Where Temple's bound loses for ¹A₁, ³B₂ and ¹B₂ in Li₂H₂⁶⁺ (centred triangle, R = 1.25 bohr)

Two electrons move in the continuum around fixed nuclei: Li(1), Li(2) and H(2) form an equilateral triangle, at a distance R from H(1) at its centre, where R = 1.25. In atomic units Ĥ = h₁ + h₂ + 1/r₁₂, with h = −∇²/2 − 1/r_H(1) − 3/r_Li(1) − 3/r_Li(2) − 1/r_H(2). Energies omit the nuclear repulsion, 1/1.25 + 2·3/1.25 + 2·3/2.165 + 9/2.165 ≈ 12.528. The point group is C2v, with H(1) at (0, 0, 0.31), Li(1) at (0, 1.08, −0.31), Li(2) at (0, −1.08, −0.31) and H(2) at (0, 0, 1.56). In each of the sectors ¹A₁ (totally symmetric), ³B₂ (transforming like y) and ¹B₂, the levels are E₀ ≤ E₁ ≤ …, with each multiplet counted once. How is a trial function's residual spread over kinetic energy, and what does weighting it gain?

Bounds are rounded outwards (lower ones and ρ down, upper ones up), and gaps and percentages come from the printed numbers. Gaps, w and w·m are rounded up, and shares of ‖r‖² down.

Certified lower bounds on the levels of h include −7.332 (1a₁), −7.122 (1b₂), −4.878 (2a₁) and −3.900 (3a₁). Their sums bound the levels of Ĥ, as the repulsion is positive. Bazley's projection, 1/r₁₂ ≥ (Q r₁₂ Q)⁻¹ with Q spanned by the pairs of 36 orbitals, restores part of it:

sector | some low configurations without repulsion | Bazley's E₀ ≥ | Bazley's E₁ ≥
¹A₁ | (1a₁)² −14.664, (1b₂)² −14.244, 1a₁ 2a₁ −12.210 | −13.999 | −12.895
³B₂ | 1a₁ 1b₂ −14.454, 1b₂ 2a₁ −12.000, 1b₂ 3a₁ −11.022 | −13.957 | −11.329
¹B₂ | 1a₁ 1b₂ −14.454, 1b₂ 2a₁ −12.000, 1b₂ 3a₁ −11.022 | −12.944 | −11.196

For a normalized ψ of K symmetrized correlated Gaussians, λ = ⟨Ĥ⟩ is an upper bound and r = (Ĥ − λ)ψ is the residual. If λ < ρ ≤ E₁, then (Ĥ − E₀)(Ĥ − ρ) ≥ 0, which gives Temple's E₀ ≥ λ − ‖r‖²/(ρ − λ). Even with half its kinetic energy, h is certified to stay above −14. So with T the electrons' kinetic energy and any s > 0, Ĥ + c ≥ (T + s)/2 for c = 28 + s/2. Dividing the product by Ĥ + c discounts the residual's short wavelengths, and gives the weighted bound E₀ ≥ λ − μ(ρ + c)/(ρ − λ) for a certified μ ≥ 2⟨r|(T + s)⁻¹|r⟩. Both norms are rounded up far enough to cover the rounding of λ.

Both norms come from m(t) = ⟨r|exp(−tT)|r⟩, in which kinetic energies above about 1/t are damped: ‖r‖² = m(0), and μ must be at least 2∫exp(−st)m(t)dt over t > 0. That integrand is convex, so trapezoids overestimate it, and any μ ≥ Σ w·m will do. The weight w is exp(−st) times the lengths of the intervals beside t, with 2/s for the unbounded one. Each sector's first table has m for several bases, and that sum for the largest, all rounded up. Its second compares some smaller bases' gaps with their error, estimated by the height δ of their λ above the best one.

¹A₁ has ρ = −12.895, s = 5 and c = 30.5:

t | m, K = 16 | m, K = 64 | m, K = 256 | w | w·m
0 | 8.85 | 1.76 | 0.332 | 1.00×10⁻⁶ | 3.32×10⁻⁷
1×10⁻⁶ | not computed | not computed | 0.00863 | 5.00×10⁻⁶ | 4.32×10⁻⁸
5×10⁻⁶ | not computed | 0.265 | 0.00249 | 1.90×10⁻⁵ | 4.74×10⁻⁸
2×10⁻⁵ | not computed | 0.0995 | 0.000961 | 9.50×10⁻⁵ | 9.13×10⁻⁸
0.0001 | 1.70 | 0.0306 | 0.000380 | 0.000480 | 1.83×10⁻⁷
0.0005 | 0.531 | 0.00951 | 0.000149 | 0.00190 | 2.84×10⁻⁷
0.002 | 0.215 | 0.00331 | 5.93×10⁻⁵ | 0.00941 | 5.59×10⁻⁷
0.01 | 0.0527 | 0.000851 | 1.57×10⁻⁵ | 0.0457 | 7.18×10⁻⁷
0.05 | 0.0105 | 0.000174 | 2.34×10⁻⁶ | 0.148 | 3.47×10⁻⁷
0.2 | 0.00213 | 2.39×10⁻⁵ | 2.34×10⁻⁷ | 0.203 | 4.76×10⁻⁸

The sum is at most 2.66×10⁻⁶. With μ = 2.66×10⁻⁶ and λ = −13.9612615 the gap is 2.66×10⁻⁶·17.605/1.0662615 ≤ 0.0000440, against Temple's 0.332/1.0662615 ≤ 0.312. So E₀ ∈ [−13.9613055, −13.9612615].

K | λ | δ | ‖r‖² | μ | Temple gap/δ | weighted gap/δ
1 | −13.050 | 0.911 | 48.7 | 1.52 | 345 | 190
2 | −13.715 | 0.246 | 42.9 | 0.457 | 213 | 40
4 | −13.878 | 0.0833 | 29.1 | 0.139 | 355 | 30
8 | −13.940 | 0.0213 | 14.8 | 0.0395 | 665 | 31

³B₂ has ρ = −11.329, s = 5 and c = 30.5:

t | m, K = 16 | m, K = 64 | m, K = 256 | w | w·m
0 | 5.87 | 1.22 | 0.315 | 2.00×10⁻⁷ | 6.30×10⁻⁸
2×10⁻⁷ | not computed | not computed | 0.0248 | 1.00×10⁻⁶ | 2.48×10⁻⁸
1×10⁻⁶ | not computed | not computed | 0.00393 | 4.80×10⁻⁶ | 1.89×10⁻⁸
5×10⁻⁶ | not computed | 0.0853 | 0.00122 | 1.90×10⁻⁵ | 2.32×10⁻⁸
2×10⁻⁵ | 1.74 | 0.0328 | 0.000521 | 9.50×10⁻⁵ | 4.95×10⁻⁸
0.0001 | 0.500 | 0.0113 | 0.000234 | 0.000480 | 1.13×10⁻⁷
0.0005 | 0.170 | 0.00334 | 0.000103 | 0.00190 | 1.96×10⁻⁷
0.002 | 0.0713 | 0.00119 | 4.02×10⁻⁵ | 0.00941 | 3.79×10⁻⁷
0.01 | 0.0196 | 0.000347 | 9.14×10⁻⁶ | 0.0457 | 4.18×10⁻⁷
0.05 | 0.00501 | 6.98×10⁻⁵ | 1.49×10⁻⁶ | 0.148 | 2.21×10⁻⁷
0.2 | 0.00103 | 9.16×10⁻⁶ | 1.82×10⁻⁷ | 0.203 | 3.70×10⁻⁸

The sum is at most 1.55×10⁻⁶. With μ = 1.55×10⁻⁶ and λ = −13.9226225 the gap is 1.55×10⁻⁶·19.171/2.5936225 ≤ 0.0000115, against Temple's 0.315/2.5936225 ≤ 0.122. So E₀ ∈ [−13.9226340, −13.9226225].

K | λ | δ | ‖r‖² | μ | Temple gap/δ | weighted gap/δ
2 | −13.708 | 0.215 | 43.0 | 0.440 | 84 | 16
4 | −13.861 | 0.0616 | 28.9 | 0.123 | 185 | 15
16 | −13.9209 | 0.00172 | 5.87 | 0.00337 | 1317 | 14
32 | −13.92239 | 0.000233 | 2.92 | 0.000574 | 4832 | 18
64 | −13.922599 | 2.35×10⁻⁵ | 1.22 | 6.18×10⁻⁵ | 20017 | 19

¹B₂ has ρ = −11.196, s = 5 and c = 30.5:

t | m, K = 16 | m, K = 64 | m, K = 256 | w | w·m
0 | 8.25 | 1.68 | 0.343 | 1.00×10⁻⁶ | 3.43×10⁻⁷
1×10⁻⁶ | not computed | not computed | 0.0172 | 5.00×10⁻⁶ | 8.60×10⁻⁸
5×10⁻⁶ | not computed | not computed | 0.00527 | 1.90×10⁻⁵ | 1.01×10⁻⁷
2×10⁻⁵ | not computed | 0.152 | 0.00205 | 9.50×10⁻⁵ | 1.95×10⁻⁷
0.0001 | 2.11 | 0.0615 | 0.000750 | 0.000480 | 3.60×10⁻⁷
0.0005 | 0.771 | 0.0200 | 0.000275 | 0.00190 | 5.23×10⁻⁷
0.002 | 0.302 | 0.00617 | 0.000110 | 0.00941 | 1.04×10⁻⁶
0.01 | 0.0776 | 0.00150 | 2.85×10⁻⁵ | 0.0457 | 1.31×10⁻⁶
0.05 | 0.0161 | 0.000293 | 4.58×10⁻⁶ | 0.148 | 6.78×10⁻⁷
0.2 | 0.00248 | 3.66×10⁻⁵ | 5.57×10⁻⁷ | 0.203 | 1.14×10⁻⁷

The sum is at most 4.75×10⁻⁶. With μ = 4.75×10⁻⁶ and λ = −12.7817134 the gap is 4.75×10⁻⁶·19.304/1.5857134 ≤ 0.0000579, against Temple's 0.343/1.5857134 ≤ 0.217. So E₀ ∈ [−12.7817713, −12.7817134].

K | λ | δ | ‖r‖² | μ | Temple gap/δ | weighted gap/δ
1 | −11.965 | 0.817 | 37.8 | 1.33 | 60 | 41
2 | −12.535 | 0.247 | 34.4 | 0.428 | 104 | 25
4 | −12.690 | 0.0917 | 23.0 | 0.151 | 168 | 21
8 | −12.755 | 0.0267 | 13.5 | 0.0482 | 324 | 22
32 | −12.7807 | 0.00101 | 4.15 | 0.00220 | 2593 | 27

At most 2.72 m(t) of ‖r‖² can lie at kinetic energies T < 1/t, so the rest lies higher. That share is shown for the largest basis, using a lower bound on its ‖r‖². The table also gives the factors by which the error and the two norms fall as K grows, and the enclosure's width relative to the ionization energy (the ion's ground energy, from a separate trial function, less this level's upper bound: −7.317 + 13.961 = 6.644 for ¹A₁, −7.317 + 13.922 = 6.605 for ³B₂, −7.317 + 12.781 = 5.464 for ¹B₂).

sector | share of ‖r‖² | K | δ falls by | μ by | ‖r‖² by | width | seconds for the largest basis
¹A₁ | 1 − 2.72·0.00863/0.331 ≥ 92% at T > 1000000 | 2 → 8 | 12 | 12 | 2.9 | 0.00066% | 88
³B₂ | 1 − 2.72·0.0248/0.314 ≥ 78% at T > 5000000 | 16 → 64 | 73 | 55 | 4.8 | 0.00017% | 84
¹B₂ | 1 − 2.72·0.0172/0.342 ≥ 86% at T > 1000000 | 4 → 32 | 91 | 69 | 5.5 | 0.0011% | 82